Stark shift of 4-(trifluoromethyl)pyridine at 50 kV/cm

Treat 4-(trifluoromethyl)pyridine (SMILES FC(F)(F)c1ccncc1) as a rigid rotor with principal axes a, b and c, ignoring nuclear spin and any torsion or inversion (whose tunnelling can average away a component of a real dipole). Its calculated dipole (B3LYP/def2-SVPD) is 0.43 D along the a axis and 0.08 D along the c axis. With no angular momentum about the field, a state is a function of the field's direction n = (x, y, z) in the frame (a, b, c). In GHz, with its rounded rotational constants, a coupling of 0.5034 per D·kV/cm and L = −i n×∇ on the unit sphere,

H = 2.92 L_x² + 0.934 L_y² + 0.808 L_z² − 10.8x − 2z.

Bound its lowest eigenvalue E, and how well 50 kV/cm orients the dipole. All claims are about this model, not about experiment.

Bounds, including derived ones and any figure marked "at least", are rounded outwards (lower ones down, upper ones up), and the field term's minimum is rounded down. Gaps and percentages come from the printed bounds.

The field term alone gives E ≥ −10.9837. To use the kinetic energy, take Barta's bound E ≥ min Hψ/ψ with ψ = exp(k·n). The linear part of this local energy is (1.742k_x − 10.8)x + (3.854k_z − 2)z, when k_y = 0, and the rest is −2.92(n×k)_x² − 0.934(n×k)_y² − 0.808(n×k)_z². Cancelling the linear part, with k ≈ (6.2, 0, 0.519), proves E ≥ −36.2, worse than before. The better choice k = (2.15, 0, 0.28) has

Hψ/ψ ≈ −7.0547x − 0.9209z − 0.0732x² + 1.1245xz − 3.9639y² − 4.3174z².

Add 4.393(x² + y² + z² − 1), which is zero, and complete the squares:

4.32(x + 0.1302z − 0.8166)² + 0.4291y² + 0.002399(z − 0.5481)² − 7.274.

Done in exact fractions, this gives E ≥ −7.275.

From above, k = (2.46, 0, 0.3) has |⟨n⟩| = coth 2|k| − 1/(2|k|) = 0.798342, with |k| = 2.47823, and energy (0.798342/2.47823)(0.871·2.46² + 1.927·0.3² − 10.8·2.46 − 2·0.3). Hence E ≤ −6.998.

For a convergent ladder, keep the spherical harmonics up to J, and within the rest replace the field term by its minimum, about −10.9837. That lowers H and leaves only shell J + 1 coupled; higher shells lie above 0.808(J + 2)(J + 3) − 10.9837. At J = 0 the coupled levels solve E = −10.8²/[3(−9.24 − E)] − 2²/[3(−7.13 − E)], the rest of shell 1 lies at −7.26, and the bound is the least of all these.

J | lower | Ritz (upper) | gap/|E| | time
0 | −13 | 0 | 185% | 4 ms
1 | −9.9 | −5.5 | 63% | 4 ms
2 | −7.44 | −6.78 | 9.4% | 6 ms
3 | −7.027 | −6.992 | 0.50% | 7 ms
4 | −7.0115 | −7.0102 | 0.019% | 7 ms
5 | −7.011056 | −7.011034 | 0.00031% | 8 ms
6 | −7.0110504 | −7.0110501 | 4.3×10⁻⁶% | 10 ms

So the exponentials miss E by 3.8% from below and 0.19% from above, and the ladder passes them at J = 3 and J = 4. Second-order perturbation theory, −(10.8²/1.742 + 2²/3.854)/3 = −22.7, is too low by at least 15. Harmonic libration about the field, with quanta 4.392 and 4.530, gives half their sum less 10.9837, or −6.523, too high by at least 0.48. Taken alone, the dipole along a gives [−6.9118, −6.9117] and the dipole along c gives [−0.32707, −0.32706]; their sum is too low by at least 0.22.

E is concave in the field, and its slope against the relative field is −√(10.8² + 2²)⟨cos⟩, for the angle between dipole and field. At 49.5 and 50.5 kV/cm it is at least −6.9236 and −7.09863, against at most −7.01105 midway. So (−6.9236 + 7.01105)/0.01 ≤ √(10.8² + 2²)⟨cos⟩ ≤ (−7.01105 + 7.09863)/0.01, and for 4-(trifluoromethyl)pyridine ⟨cos⟩ lies in [0.7961, 0.7974]. The last Ritz state has ⟨n⟩ = (0.792, 0, 0.099), uncertified, for a dipole along (0.983, 0, 0.182). The next eigenvalue of this H, 1.742 above E without a field, lies in [−0.6829705, −0.6829664] by the last row's matrices, which is 6.32807 to 6.32809 above it.

Gaps and ratios use the printed bounds unless stated. Intermediate decimals and uncertified values are each rounded from full precision. The comparisons with E use the table's best bounds, which are tighter than the worked exponentials'.